Local energies of the spin-(½, 3/2) XXZ two-leg ladder with single-ion anisotropy

Each cell n ∈ ℤ has spins aₙ and bₙ of lengths ½ and 3/2 (ħ = 1), and

H = Σₙ [aˣₙaˣₙ₊₁ + aʸₙaʸₙ₊₁ + bˣₙbˣₙ₊₁ + bʸₙbʸₙ₊₁ + 2 (aᶻₙaᶻₙ₊₁ + bᶻₙbᶻₙ₊₁ + aᶻₙbᶻₙ) + aˣₙbˣₙ + aʸₙbʸₙ + 0.25 (bᶻₙ)²].

Bound the ground-state energy per cell, e, by Barta's inequality with Jastrow functions.

Bounds are rounded outwards (lower ones down, upper ones and ⟨H⟩ up), but values after ≈ are rounded to the nearest. Gaps come from the printed bounds.

Turning a₁, b₂, a₃, b₄, … by π about z leaves no positive off-diagonal element. The ground state is then nonnegative, so for any ψ > 0, e is an average of the local energy Hψ/ψ per cell over configurations, and at least its minimum. For spins of length s and z component m, put ψ = φ Π √binomial(2s, s + m). A step from m to m ± 1 then contributes s ∓ m in place of a square root. A pattern lists the sites in the order a₁, b₁, a₂, … and repeats. Single and double arrows are m = ±½ and ±3/2.

For φ = 1 the local energy is 7.0625 on ↑⇑, −0.9375 on ↑↑, −2.4375 on ↑↓, 2.5625 on ↑⇓, −8.6875 on ↑⇑↑⇓, −7.9375 on ↑⇑↓⇓ and −12.4375 on ↑⇓↓⇑, and a search of all patterns finds nothing lower than −12.4375.

For φ = Πₙ u^((bᶻₙ)²), lowering aᶻₙ and raising aᶻₙ₊₁ multiplies φ by 1; lowering bᶻₙ and raising bᶻₙ₊₁, by u^(−2bᶻₙ + 2bᶻₙ₊₁ + 2); lowering aᶻₙ and raising bᶻₙ, by u^(2bᶻₙ + 1) (with the values before the move).

pattern | local energy | at u = 3/2
↑⇑ | 7.0625 | 7.0625
↑↑ | 1.5625 − 2.5u² | −4.0625
↑↓ | −0.4375 − 2u² | −4.9375
↑⇓ | 4.0625 − 1.5u⁻² | 3.3958
↑↑↓↓ | −2.9375 − 0.5(u² + u⁴) | −6.5938
↑↓↓↑ | −4.9375 − 0.5u⁴ | −7.4688
↑⇓↓⇑ | −6.4375 − 4.5u⁻⁴ − 1.5u⁻² | −7.9931

Each piece of the local energy depends on at most three consecutive spins, so a configuration is a path through overlapping words, and the lowest is a cycle. The table shows a few, including the lowest from a search of them all, the pattern ↑⇓↓⇑, so e ≥ −1151/144 ≈ −7.9931.

For φ = Πₙ u^(2 aᶻₙbᶻₙ) v^((bᶻₙ)²) w^(2 bᶻₙaᶻₙ₊₁), lowering aᶻₙ and raising aᶻₙ₊₁ multiplies φ by u^(−2bᶻₙ + 2bᶻₙ₊₁) w^(−2bᶻₙ₋₁ + 2bᶻₙ); lowering bᶻₙ and raising bᶻₙ₊₁, by u^(−2aᶻₙ + 2aᶻₙ₊₁) v^(−2bᶻₙ + 2bᶻₙ₊₁ + 2) w^(−2aᶻₙ₊₁ + 2aᶻₙ₊₂); lowering aᶻₙ and raising bᶻₙ, by u^(−2bᶻₙ − 1) v^(2bᶻₙ + 1) w^(−2bᶻₙ₋₁ + 2aᶻₙ₊₁).

pattern | local energy | at u = 9/8, v = 10/7, w = 10/7
↑⇑ | 7.0625 | 7.0625
↑↑ | 1.5625 − 0.5u⁻²v² − 2v² | −3.3254
↑↓ | 0.5625 − w² − 2v² | −5.5599
↑⇓ | 4.0625 − 1.5u²v⁻²w⁴ | 0.1881
↑⇑↓⇓ | −2.9375 − 0.5u⁻⁶w⁶ − 4.5u⁻²v⁻⁴w² | −6.7761
↑↓↓↑ | −1.4375 − 0.5u⁻²v⁴w² − w⁻² − 2.5u²w⁻² | −6.8359
↑⇓↓⇑ | −5.9375 − 4.5u²v⁻⁴w⁻² − 1.5u²v⁻²w⁻⁴ − 0.5u⁶w⁻⁶ | −6.9502

With words of five spins, the search finds no cycle below the pattern ↑⇓↓⇑, so e ≥ −6.9502.

For φ = Πₙ u^(2 aᶻₙbᶻₙ) v^(2 aᶻₙaᶻₙ₊₁) w^(2 bᶻₙaᶻₙ₊₁) t^(2 bᶻₙbᶻₙ₊₁), lowering aᶻₙ and raising aᶻₙ₊₁ multiplies φ by u^(−2bᶻₙ + 2bᶻₙ₊₁) v^(−2aᶻₙ₋₁ + 2aᶻₙ₊₂) w^(−2bᶻₙ₋₁ + 2bᶻₙ); lowering bᶻₙ and raising bᶻₙ₊₁, by u^(−2aᶻₙ + 2aᶻₙ₊₁) w^(−2aᶻₙ₊₁ + 2aᶻₙ₊₂) t^(−2bᶻₙ₋₁ + 2bᶻₙ − 2bᶻₙ₊₁ + 2bᶻₙ₊₂ − 2); lowering aᶻₙ and raising bᶻₙ, by u^(−2bᶻₙ − 1) v^(−2aᶻₙ₋₁ − 2aᶻₙ₊₁) w^(−2bᶻₙ₋₁ + 2aᶻₙ₊₁) t^(2bᶻₙ₋₁ + 2bᶻₙ₊₁).

pattern | local energy | at u = 7/9, v = 11/15, w = 16/15, t = 4/5
↑⇑ | 7.0625 | 7.0625
↑↑ | 1.5625 − 0.5u⁻²v⁻²t² − 2t⁻² | −2.5461
↑↓ | 0.5625 − v⁻²w²t⁻² − 2t⁻² | −5.8683
↑⇓ | 4.0625 − 1.5u²v⁻²w⁴t⁻⁶ | −4.2700
↑↑↑⇓ | −1.1875 − 0.25u⁻²v⁻²w⁴t⁻⁶ − 3t⁶ − 0.75u²v⁻²t² | −6.3088
↑↓↓↑ | −1.4375 − 0.5(u⁻²w²t⁻⁶ + u²v²w⁻²) − v²w⁻²t² − 2u²w⁻²t² | −6.1509
↑⇓↓⇑ | −5.9375 − 4.5u²w⁻²t¹⁰ − 1.5u²v²w⁻⁴t⁶ − 0.5u⁶v²w⁻⁶ | −6.33363
↑⇑↑⇑↓⇓↓⇓ | 2.0625 − 0.25u⁻⁶v⁻² − 2.25u⁻²t⁻² | −5.8490

With words of seven spins, the search finds no cycle below the pattern ↑⇓↓⇑, so e ≥ −6.3337.

A matrix-product state of bond dimension 32 gives e ≤ −6.266. Each row below optimizes one factor for every product of z components of its type and of even degree. Distances count places in the order above. The factors printed above were simplified, so a row of the same type can do better. A gap is the distance to −6.266 as a fraction of that bound's depth below the infinite-temperature energy of 0.3125.

products | factors | e ≥ | gap | some lowest patterns | ⟨H⟩ in ψ | time
one site | 1 | −7.837 | 24% | ↑↓↓↑, ↑⇓↓⇑ | −1.789 | 0.01 s
pairs, distance ≤ 1 | 3 | −6.905 | 9.7% | ↑⇑↓⇓, ↑↓↓↑, ↑⇓↓⇑ | 0.282 | 0.01 s
pairs, distance ≤ 2 | 5 | −6.311 | 0.68% | ↑↓↓↑, ↑⇓↓⇑, ↓⇑↓↓ | −5.431 | 0.04 s
pairs, distance ≤ 3 | 7 | −6.298 | 0.49% | ↑↓↓↑, ↑⇓↓⇑, ↑⇑↑⇑↓⇓↓⇓ | −5.497 | 0.2 s
degree ≤ 4, distance ≤ 2 | 13 | −6.301 | 0.53% | ↓↑, ↑↑↑⇓, ↑↓↓↑ | −5.359 | 0.3 s
degree ≤ 4, distance ≤ 3 | 25 | −6.289 | 0.35% | ↑↓↓↑, ↑⇓↓⇑, ↑↑↑⇓↑↑↓↓↓⇑↓↓ | −5.546 | 3 s

So local energies and that state give −6.289 ≤ e ≤ −6.266. The lower bound comes from the optimized factors of the row “degree ≤ 4, distance ≤ 3”, by a separate certificate that is not printed. For comparison, locally translation-invariant density matrices on six spins give e ≥ −6.278 (0.5 s), a gap of 0.012, which is 1.9 times narrower than the 0.023 of local energies. Altogether, with those density matrices, −6.278 ≤ e ≤ −6.266.